Ising asymmetric ladder, with J₁, J₂, J₃, J₄, J₅ and h

Each cell of an infinite asymmetric ladder has spins a and b, each ±1. A prime marks a spin of the previous cell. The energy is the sum over cells of w = J₁ab + J₂aa′ + J₃bb′ + J₄ba′ + J₅aba′b′ − h(a + b). Bound the least energy per cell, E₀, over all sequences, for (J₁, J₂, J₃, J₄, J₅, h) = (2, 2, 2, 2, 1, 1), (−2, 2, 2, −2, 1, 1) and (1, 2, 2, 1, −1, 4).

Write a cell (a, b) as U = ++, X = +−, Y = −+ or D = −−. A sequence is a walk v → v′ on 4 states, the last cell, and w(x) is the cost of appending x. For any function u, u(v′) − u(v) telescopes, so E₀ ≥ min [w + u(v′) − u(v)] over all steps. Any cycle's mean cost is an upper bound, and the best u reaches the minimum mean cycle.

For (2, 2, 2, 2, 1, 1), no step is cheaper than appending X to U, so E₀ ≥ −2 + 2 − 2 − 2 − 1 = −5. Let fₖ(v) = min [w + fₖ₋₁(v′)], with f₀ = 0, be the least cost of k steps from v.

v | w(U) | w(X) | w(Y) | w(D) | f₁ | f₂ | f₃ | f₄
U | 7 | −5 | −1 | −1 | −5 | −8 | −11 | −16
X | 1 | 1 | −3 | 1 | −3 | −6 | −11 | −14
Y | −3 | −3 | 1 | 5 | −3 | −8 | −11 | −14
D | −5 | −1 | −5 | 11 | −5 | −10 | −13 | −16

Cutting the walk into free pieces of k steps gives E₀ ≥ min fₖ/k = −5, −5, −13/3, −4. Karp's algorithm finds the cycle (UXY), which gives E₀ ≤ −11/3, leaving gaps of 9.1%, 9.1%, 4.5%, 2.3%. Gaps are relative to the full range of the energy per cell, from the minimum to the maximum mean cycle, 44/3. Take u = min [fₖ + (11/3)k] over k = 0 to 4. Then no excess Δ = w + u(v′) − u(v) + 11/3 is negative:

v | u | Δ(U) | Δ(X) | Δ(Y) | Δ(D)
U | −4/3 | 32/3 | 0 | 10/3 | 4/3
X | 0 | 10/3 | 14/3 | 0 | 2
Y | −2/3 | 0 | 4/3 | 14/3 | 20/3
D | −8/3 | 0 | 16/3 | 2/3 | 44/3

Δ vanishes along Y → U → X → Y, which repeats (UXY), so E₀ = (−J₁ − J₂ − J₃ − J₄ − J₅ − 2h)/3 = −11/3. No other cycle ties. A cheapest fault, …(UXY) XY (UXY)…, pays 4/3 on Y → X. Now vary h ≥ 0 alone. As E₀ is concave, certificates at the crossings and limits (not shown) prove the whole table.

a ground state | E₀ | range
(UXY) | (−9 − 2h)/3 | 0 ≤ h ≤ 6
(UX) | −1 − h | 6 ≤ h ≤ 10
(U) | 9 − 2h | h ≥ 10

For (−2, 2, 2, −2, 1, 1), no step is cheaper than appending U to X, so E₀ ≥ −2 + 2 − 2 − 2 − 1 − 2 = −7.

v | w(U) | w(X) | w(Y) | w(D) | f₁ | f₂ | f₃ | f₄
U | −1 | 3 | −1 | −1 | −1 | −6 | −11 | −12
X | −7 | 9 | −3 | 1 | −7 | −8 | −13 | −18
Y | −3 | −3 | 9 | −3 | −3 | −10 | −11 | −16
D | −5 | −1 | 3 | 3 | −5 | −8 | −11 | −16

So E₀ ≥ min fₖ/k = −7, −5, −13/3, −9/2. Karp's algorithm finds the cycle (UYX), which gives E₀ ≤ −11/3, leaving gaps of 26%, 11%, 5.3%, 6.6%. Gaps are relative to the full range, 38/3. Take u = min [fₖ + (11/3)k] over k = 0 to 4. Then no excess Δ = w + u(v′) − u(v) + 11/3 is negative:

v | u | Δ(U) | Δ(X) | Δ(Y) | Δ(D)
U | 0 | 8/3 | 10/3 | 0 | 4/3
X | −10/3 | 0 | 38/3 | 4/3 | 20/3
Y | −8/3 | 10/3 | 0 | 38/3 | 2
D | −4/3 | 0 | 2/3 | 16/3 | 20/3

Δ vanishes along X → U → Y → X, which repeats (UYX), so E₀ = (3J₄ − J₁ − J₂ − J₃ − J₅ − 2h)/3 = −11/3. No other cycle ties. A cheapest fault, …(UYX) YX (UYX)…, pays 4/3 on X → Y. Now vary J₂ alone.

a ground state | E₀ | range
(UX) | J₂ − 4 | J₂ ≤ 3/4
(UYX) | (−9 − J₂)/3 | 3/4 ≤ J₂ ≤ 3
(UD) | −1 − J₂ | J₂ ≥ 3

For (1, 2, 2, 1, −1, 4), no step is cheaper than appending U to D, so E₀ ≥ 1 − 2 − 2 − 1 − 1 − 8 = −13.

v | w(U) | w(X) | w(Y) | w(D) | f₁ | f₂ | f₃ | f₄
U | −3 | −1 | 1 | 3 | −3 | −10 | −13 | −20
X | −5 | 1 | −5 | 9 | −5 | −12 | −15 | −22
Y | −7 | −5 | 1 | 11 | −7 | −10 | −17 | −20
D | −13 | 1 | −1 | 13 | −13 | −16 | −23 | −26

So E₀ ≥ min fₖ/k = −13, −8, −23/3, −13/2. Karp's algorithm finds the cycle (UD), which gives E₀ ≤ −5, leaving gaps of 44%, 17%, 15%, 8.3%. Gaps are relative to the full range, 18. Take u = min [fₖ + 5k] over k = 0 to 4. Then no excess Δ = w + u(v′) − u(v) + 5 is negative:

v | u | Δ(U) | Δ(X) | Δ(Y) | Δ(D)
U | 0 | 2 | 2 | 4 | 0
X | −2 | 2 | 6 | 0 | 8
Y | −2 | 0 | 0 | 6 | 10
D | −8 | 0 | 12 | 10 | 18

Δ vanishes along D → U → D, which repeats (UD), so E₀ = J₁ − J₂ − J₃ − J₄ + J₅ = −5. The only other such cycle, (XY), shares no state with it, so there is no residual entropy. Now vary J₅ alone.

a ground state | E₀ | range
(UD) | J₅ − 4 | J₅ ≤ −1/2
(UXY) | (−14 − J₅)/3 | −1/2 ≤ J₅ ≤ 1
(UX) | −4 − J₅ | J₅ ≥ 1